Superlattice of three kinds of layer, with ε₁, ε₂, ε₃, ε₄, ε₅, ε₆, ε₇ and ε₈

An infinite stack has layers of kinds A, B and C. A bracket is 1 if the layers that end at i match it, forwards or backwards, and 0 otherwise, where a dot matches any layer. The energy is the sum over i of w = ε₁[C] + ε₂[AB] + ε₃[AC] + ε₄[BC] + ε₅[ABA] + ε₆[ACB] + ε₇[B.B] + ε₈[B.C]. Bound the least energy per layer, E₀, over all sequences, for (ε₁, ε₂, ε₃, ε₄, ε₅, ε₆, ε₇, ε₈) = (3, 3, −1, −3, 2, −2, 2, −1), (−1, −4, −3, −2, 1, 2, 1, −2) and (1, −2, 2, −2, 2, 1, −1, 2).

A sequence is a walk v → v′ on 9 states, the last two symbols, and w(x) is the cost of appending x. For any function u, u(v′) − u(v) telescopes, so E₀ ≥ min [w + u(v′) − u(v)] over all steps. Any cycle's mean cost is an upper bound, and the best u reaches the minimum mean cycle.

For (3, 3, −1, −3, 2, −2, 2, −1), no step is cheaper than appending B to AC, so E₀ ≥ −3 − 2 = −5. Howard's policy iteration chooses one step p from each state, at first the cheapest. It keeps the best cycle, reroutes the states that miss it, and solves u(v) = w − (cycle mean) + u(v′) along p. The next round takes the steps of least w + u(v′). The table gives each round's p, after rerouting, and its u.

v | w(A) | w(B) | w(C) | p₁ | u₁ | p₂ | u₂ | p₃ | u₃ | p₄ | u₄
AA | 0 | 3 | 2 | A | 0 | C | −1 | C | 18/5 | C | 18/5
AB | 5 | 0 | 0 | B | −4 | B | 1 | B | 22/5 | C | 19/5
AC | −1 | −5 | 3 | B | −10 | B | −4 | B | 0 | B | 0
BA | 0 | 5 | 1 | A | 0 | C | −2 | C | 13/5 | C | 13/5
BB | 3 | 2 | −1 | C | −4 | C | 0 | C | 14/5 | C | 14/5
BC | −3 | −1 | 2 | A | −3 | C | 0 | A | 11/5 | A | 11/5
CA | 0 | 2 | 2 | A | 0 | C | −1 | C | 18/5 | C | 18/5
CB | 3 | −1 | 0 | B | −5 | B | 0 | B | 17/5 | B | 17/5
CC | −1 | −4 | 3 | B | −9 | B | −3 | B | 1 | B | 1

Gaps are relative to the full range of the energy per layer, from the minimum to the maximum mean cycle, 33/5.
Round 1: repeating (A) gives E₀ ≤ 0. The worst step, BA → AC, gives E₀ ≥ 1 − 10 = −9, a gap of 136%.
Round 2: repeating (CCBB) gives E₀ ≤ −1. The worst step, BC → CA, gives E₀ ≥ −3 − 1 = −4, a gap of 45%.
Round 3: repeating (BBCAC) gives E₀ ≤ −8/5. The worst step, AB → BC, gives E₀ ≥ 11/5 − 22/5 = −11/5, a gap of 9.1%.
Round 4: repeating (BBCAC) gives E₀ ≤ −8/5. Take u = u₄. Then no excess Δ = w + u(v′) − u(v) + 8/5 is negative:

v | u | Δ(A) | Δ(B) | Δ(C)
AA | 18/5 | 8/5 | 24/5 | 0
AB | 19/5 | 27/5 | 3/5 | 0
AC | 0 | 21/5 | 0 | 28/5
BA | 13/5 | 13/5 | 39/5 | 0
BB | 14/5 | 22/5 | 18/5 | 0
BC | 11/5 | 0 | 9/5 | 12/5
CA | 18/5 | 8/5 | 19/5 | 0
CB | 17/5 | 19/5 | 0 | 2/5
CC | 1 | 16/5 | 0 | 23/5

Δ vanishes along BC → CA → AC → CB → BB → BC, which repeats (ACBBC), so E₀ = (2ε₁ + 2ε₃ + 2ε₄ + 2ε₆ + 2ε₈)/5 = −8/5. No other cycle ties. A cheapest fault, …(ACBBC) ACBC (ACBBC)…, pays 2/5 on CB → BC. Now vary ε₃ alone. As E₀ is concave, certificates at the crossings and limits (not shown) prove the whole table.

a ground state | E₀ | range
(AC) | (3 + 2ε₃)/2 | ε₃ ≤ −5
(ACBC) | (ε₃ − 2)/2 | −5 ≤ ε₃ ≤ −2
(ACBBC) | (2ε₃ − 6)/5 | −2 ≤ ε₃ ≤ 1/2
(BBC) | −1 | ε₃ ≥ 1/2

For (−1, −4, −3, −2, 1, 2, 1, −2), no step is cheaper than appending C to BA, so E₀ ≥ −1 − 3 − 2 = −6.

v | w(A) | w(B) | w(C) | p₁ | u₁ | p₂ | u₂
AA | 0 | −4 | −4 | B | 1/2 | B | 1/2
AB | −3 | 0 | −3 | A | 0 | A | 0
AC | −3 | 0 | −1 | A | 0 | A | 0
BA | 0 | −3 | −6 | C | −3/2 | C | −3/2
BB | −4 | 1 | −5 | C | 1/2 | A | −1
BC | −1 | −1 | −3 | C | 1 | C | 1
CA | 0 | −6 | −4 | B | −3/2 | B | −3/2
CB | −4 | −2 | −3 | A | −1 | A | −1
CC | −3 | −4 | −1 | B | −1/2 | B | −1/2

Gaps are relative to the full range, 11/2.
Round 1: repeating (ACAB) gives E₀ ≤ −9/2. The worst step, BB → BA, gives E₀ ≥ −4 − 3/2 − 1/2 = −6, a gap of 27%.
Round 2: repeating (ACAB) gives E₀ ≤ −9/2. Take u = u₂. Then no excess Δ = w + u(v′) − u(v) + 9/2 is negative:

v | u | Δ(A) | Δ(B) | Δ(C)
AA | 1/2 | 9/2 | 0 | 0
AB | 0 | 0 | 7/2 | 5/2
AC | 0 | 0 | 7/2 | 3
BA | −3/2 | 13/2 | 3 | 0
BB | −1 | 0 | 11/2 | 3/2
BC | 1 | 1 | 3/2 | 0
CA | −3/2 | 13/2 | 0 | 2
CB | −1 | 0 | 5/2 | 7/2
CC | −1/2 | 1/2 | 0 | 7/2

Δ vanishes along AC → CA → AB → BA → AC, which repeats (ABAC), so E₀ = (ε₁ + 2ε₂ + 2ε₃ + ε₅ + 2ε₈)/4 = −9/2. No other cycle ties. A cheapest fault, …(ABAC) AC (ABAC)…, pays 2 on CA → AC. Now vary ε₂ alone.

a ground state | E₀ | range
(AB) | 1 + ε₂ | ε₂ ≤ −7
(ABAC) | (ε₂ − 5)/2 | −7 ≤ ε₂ ≤ −7/3
(ABCCBAC) | (2ε₂ − 21)/7 | −7/3 ≤ ε₂ ≤ −7/4
(AC) | −7/2 | ε₂ ≥ −7/4

For (1, −2, 2, −2, 2, 1, −1, 2), no step is cheaper than appending B to BA, so E₀ ≥ −2 − 1 = −3.

v | w(A) | w(B) | w(C) | p₁ | u₁ | p₂ | u₂
AA | 0 | −2 | 3 | B | 1/4 | B | 1/4
AB | 0 | 0 | −1 | C | 0 | C | 0
AC | 2 | −1 | 1 | B | 3/4 | B | 3/4
BA | 0 | −3 | 5 | B | −3/4 | B | −3/4
BB | −2 | −1 | 1 | A | −1/2 | A | −1/2
BC | 3 | −3 | 3 | B | −5/4 | B | −5/4
CA | 0 | 0 | 3 | A | 5/2 | B | 9/4
CB | −2 | 2 | −1 | A | −1/2 | A | −1/2
CC | 2 | 0 | 1 | B | 7/4 | B | 7/4

Gaps are relative to the full range, 19/4.
Round 1: repeating (CBAB) gives E₀ ≤ −9/4. The worst step, CA → AB, gives E₀ ≥ −5/2, a gap of 5.3%.
Round 2: repeating (CBAB) gives E₀ ≤ −9/4. Take u = u₂. Then no excess Δ = w + u(v′) − u(v) + 9/4 is negative:

v | u | Δ(A) | Δ(B) | Δ(C)
AA | 1/4 | 9/4 | 0 | 23/4
AB | 0 | 3/2 | 7/4 | 0
AC | 3/4 | 23/4 | 0 | 17/4
BA | −3/4 | 13/4 | 0 | 35/4
BB | −1/2 | 0 | 5/4 | 5/2
BC | −5/4 | 35/4 | 0 | 33/4
CA | 9/4 | 1/4 | 0 | 15/4
CB | −1/2 | 0 | 17/4 | 1/2
CC | 7/4 | 19/4 | 0 | 13/4

Δ vanishes along CB → BA → AB → BC → CB, which repeats (ABCB), so E₀ = (ε₁ + 2ε₂ + 2ε₄ + 2ε₇)/4 = −9/4. No other cycle ties. A cheapest fault, …(ABCB) CB (ABCB)…, pays 1/2 on CB → BC. Now vary ε₇ alone.

a ground state | E₀ | range
(B) | ε₇ | ε₇ ≤ −7/2
(ABCB) | (2ε₇ − 7)/4 | −7/2 ≤ ε₇ ≤ 7/6
(AABCB) | (ε₇ − 7)/5 | 7/6 ≤ ε₇ ≤ 2
(AABB) | −1 | ε₇ ≥ 2